Two equal rooms joined by two doors

The hard box 0 < x < 12, 0 < y < 6 has a thin hard wall at x = 6, open for 0 < y < 2 and 3 < y < 5. Bound the lowest levels of the continuum −∇².

Bounds, including those on the lowest level's shift, are rounded outwards (lower ones down, upper ones up). Gaps and the shift come from the printed numbers.

Without the wall, the first levels are 5π²/144 = 0.3427 and π²/18 = 0.548311. With the doors shut, the first is π²/18 = 0.548311. At energy E, the mode sin qy with q = mπ/6 has κ = √(q² − E), and with unit value at the wall and zero at both ends, its slope drops there by D = 2κ coth 6κ.

Weinstein's method lowers the levels by relaxing ψ = 0 on the wall to the single condition ∫gψ dy = 0. Take g = 9 on (2, 2.25), 5 on (2.25, 2.75), 12 on (2.75, 3), 8 on (5, 5.25) and 1 on (5.25, 6), so that G = ∫g sin qy dy = [9 cos(2q) − 4 cos(9q/4) + 7 cos(11q/4) − 12 cos(3q) + 8 cos(5q) − 7 cos(21q/4) − cos(6q)]/q. At E = 0.491:

m | κ | D | G | G²/D ≤
1 | 0.46567i | −2.571 | 8.4452 | −27.74
2 | 0.7782 | 1.557 | 1.544 | 1.54
3 | 1.406 | 2.812 | −2.7403 | 2.68
4 | 1.9737 | 3.947 | −7.371 | 13.77
5 | 2.5225 | 5.045 | 3.940 | 3.08
6 | 3.0625 | 6.125 | 2.919 | 1.40
7 | 3.5976 | 7.195 | 0.529 | 0.04
8 | 4.130 | 8.260 | −1.671 | 0.34
9 | 4.660 | 9.320 | −1.373 | 0.21
10 | 5.189 | 10.38 | 2.064 | 0.42

The later terms add at most 4.02, for a total of at most −0.24. A negative total means that the constraint removes the one level below E, so λ₁ ≥ 0.491. From above, let ψ solve −∇²ψ = Eψ in each room. Across the doors it is piecewise linear, with 0 at the ends and 3 at 1, 4 at 1.5, 6 at 3.5, 6 at 4 and 5 at 4.5. Its transform is F = [sin(q) + 10 sin(3q/2) − 8 sin(2q) − 12 sin(3q) + 12 sin(7q/2) + 2 sin(4q) + 8 sin(9q/2) − 10 sin(5q)]/q². At E = 0.503:

m | κ | D | F | F²D ≤
1 | 0.47838i | −3.439 | 9.567 | −314.7
2 | 0.7705 | 1.541 | −2.858 | 12.6
3 | 1.4016 | 2.803 | 2.935 | 24.2
4 | 1.9707 | 3.941 | 6.515 | 167.3
5 | 2.520 | 5.040 | −3.053 | 47.0
6 | 3.0605 | 6.121 | −1.418 | 12.4
7 | 3.596 | 7.192 | 0.125 | 0.2
8 | 4.1283 | 8.257 | −0.444 | 1.7
9 | 4.6587 | 9.317 | 0.056 | 0.1
10 | 5.188 | 10.38 | −0.177 | 0.4

The later terms add at most 42.0, for a total of at most −6.8. This has the sign of ∫|∇ψ|² − Eψ², so λ₁ ≤ 0.503. With several functions of each kind the sums become matrices, whose negative eigenvalues count the levels. The first row below starts afresh, with a constant g on each piece of wall and a single hat function in each door, and later rows subdivide these, most finely near the wall's tips. Levels that the first row already fixes to within 0.05% are left out.

functions g, ψ | λ₁ | λ₃ | λ₄ | λ₁'s gap/shift | time
2, 2 | 0.485 to 0.512 | 1.113 to 1.208 | 1.262 to 1.315 | 51% | 0.1 s
7, 8 | 0.4916 to 0.4983 | 1.142 to 1.164 | 1.284 to 1.295 | 13% | 0.2 s
14, 15 | 0.4939 to 0.4957 | 1.149 to 1.156 | 1.287 to 1.291 | 3.4% | 0.2 s
31, 32 | 0.49469 to 0.49485 | 1.152 to 1.153 | 1.288 to 1.289 | 0.30% | 0.4 s

The shift of λ₁ from the shut room is 0.05346 to 0.05363, and the table divides by the first. This shift is also the splitting from the lowest odd state, since that ignores the doors.